Lower bounds from spin-reflection positivity for a C₈H₆ hydrocarbon with two squares in the Pariser–Parr–Pople model

The molecule is C₈H₆, with the SMILES C1=CC(C2=CC=C2)=C1. Its eight carbons, numbered in that order, have one π orbital each, and the nine bonds are 1–2–…–7, 1–8, 3–8 and 4–7. The Hamiltonian is H = −Σ tᵢⱼhᵢⱼ + U Σ nᵢ↑nᵢ↓ + Σ Vᵢⱼ(nᵢ − 1)(nⱼ − 1), where hᵢⱼ = Σσ (c†ᵢσ cⱼσ + h.c.) hops along a bond. The hopping tᵢⱼ is 2.2 eV on 3–4, and 2.4 eV on the other bonds, with U = 8 eV. The geometry is idealized as flat, with bonds of 1.4 Å, regular rings and radial bonds from the rings; 2–3–4–5 is trans. The last sum has each pair of atoms once. At r Å apart, Vᵢⱼ is the screened form U/(2√(1 + 0.6117r²)) rounded to 0.01 eV, which at the shortest distances gives 2.70 eV at 1.40 Å, 2.17 eV at 1.98 Å and 1.77 eV at 2.59 Å.

E(M) is the lowest energy of this finite lattice model with eight π electrons and Sᶻ = M, that is, with total spin at least M. We certify these energies and the spin gap.

Bounds are rounded outwards (lower ones down, upper ones up), unless marked ≈. Differences and percentages come from the printed numbers, and errors marked < are rounded up.

Atoms 1, 3, 5 and 7 form one sublattice, against four in the other, and we start from half the difference, M = 0. Exchange particles and holes for the down spins, with a sign on one sublattice. A state becomes a 70×70 matrix W, indexed by the occupations a of four up electrons and b of four down holes. H acts as L(W) = TW + WT + D∘W, where T is the spinless hopping, ∘ multiplies entries, and D(a, b) = ½Σᵢⱼ Vᵢⱼ(aᵢ − bᵢ)(aⱼ − bⱼ) with Vᵢᵢ = 8 eV. Moving one electron from atom 1 to 2 costs D = 8 − 2.7 = 5.3 eV. The matrix V has no eigenvalue below 4.60 eV, so the cross term −a·Vb is minus a Gram matrix.

Replacing a Hermitian W by |W| can't raise that term and changes no other, so some lowest state has W₀ ⪰ 0 (Lieb). If W ≻ 0 and L(W) ⪰ eW, then E(0) tr(W₀W) = tr(W₀L(W)) ≥ e tr(W₀W). This matrix form of Barta's bound needs only 70×70 factorizations for 4,900 amplitudes. The Hückel levels are ±5.535, ±4.380, ±1.045 and 0 (twice) eV. W = 1 has L(W) = 2T, so the lowest four give e ≈ 2×(−10.960) = −21.920 eV. The best determinant found gives −13.27909 eV and a converged Lanczos vector −14.21416 eV. Errors below are measured from the latter, as shares of the correlation energy between the two, 0.93507 eV.

The matrix exp(−βT) is a projected spin-density-wave state, and multiplying its entries by exp(−gD), a Jastrow factor, keeps it positive (β and g are in 1/eV). With tr W² = 1 and δ = 10⁻⁷ added to the diagonal, the largest e and the Rayleigh quotient bracket E(0) (a dash is below −100):

β | g = 0 | g = 0.02 | g = 0.05 | g = 0.07 | g = 0.1
0.2 | [−16.1, −12.8] | [−16.1, −12.4] | [−16.6, −11.7] | [−16.9, −11.0] | [−17.4, −10.0]
0.4 | [–, −13.49] | [−42, −13.80] | [−15.4, −13.88] | [−15.14, −13.69] | [−15.8, −13.1]
0.5 | [–, −13.23] | [−61, −13.70] | [−17.6, −14.01] | [−14.90, −13.96] | [−15.4, −13.57]
1 | [–, −12.5] | [−94, −13.1] | [−34, −13.84] | [−25, −14.03] | [−20.8, −13.95]
2 | [–, −12.2] | [–, −12.9] | [−49, −13.58] | [−39, −13.82] | [−31, −13.84]
5 | [–, −12.1] | [–, −12.8] | [−57, −13.46] | [−44, −13.70] | [−34, −13.75]

The best lower bound here, at β = 0.5 and g = 0.07, errs by 73%, and the best upper bound, at β = 1 and g = 0.07, by 20%. The latter state's own lower bound is worse than that of W = 1. Lanczos vectors grown from W = 1 needn't be positive, so δ is tuned for their lower bounds.

steps | least eigenvalue of W | δ | E(0) ≥ | error | E(0) ≤ | error
4 | −0.01 | 0.1 | −16.29 | 222% | −13.417 | 85%
8 | −7×10⁻⁴ | 0.01 | −15.18 | 103% | −14.129 | 9.1%
12 | −4×10⁻⁴ | 0.01 | −14.67 | 49% | −14.2076 | 0.70%
16 | 3×10⁻⁴ | 0.003 | −14.33 | 12% | −14.21404 | 0.013%
24 | 4×10⁻⁴ | 10⁻⁴ | −14.2178 | 0.39% | −14.21416 | <0.002%

After 57 Lanczos steps, W's eigenvalues begin 0.619, 0.617, 0.214, 0.214 and 0.181. With δ = 10⁻⁷ it proves −14.21417 ≤ E(0) ≤ −14.21416 eV, in 0.04 s. Other sectors go the same way.

M | size of W | free electrons | E(M) ≥ | E(M) ≤ | E(M) − E(M − 1)
0 | 70 | −21.920 | −14.2142 | −14.2141 | –
1 | 56 | −21.920 | −14.0915 | −14.0914 | [0.1226, 0.1228]
2 | 28 | −19.830 | −12.7449 | −12.7448 | [1.3465, 1.3467]
3 | 8 | −11.070 | −6.9415 | −6.9414 | [5.8033, 5.8035]
4 | 1 | 0.000 | 0.0000 | 0.0000 | [6.9414, 6.9415]

So the ground state is a singlet, and the lowest state of higher spin is 0.1226 to 0.1228 eV above it, against 0.000 eV for free electrons.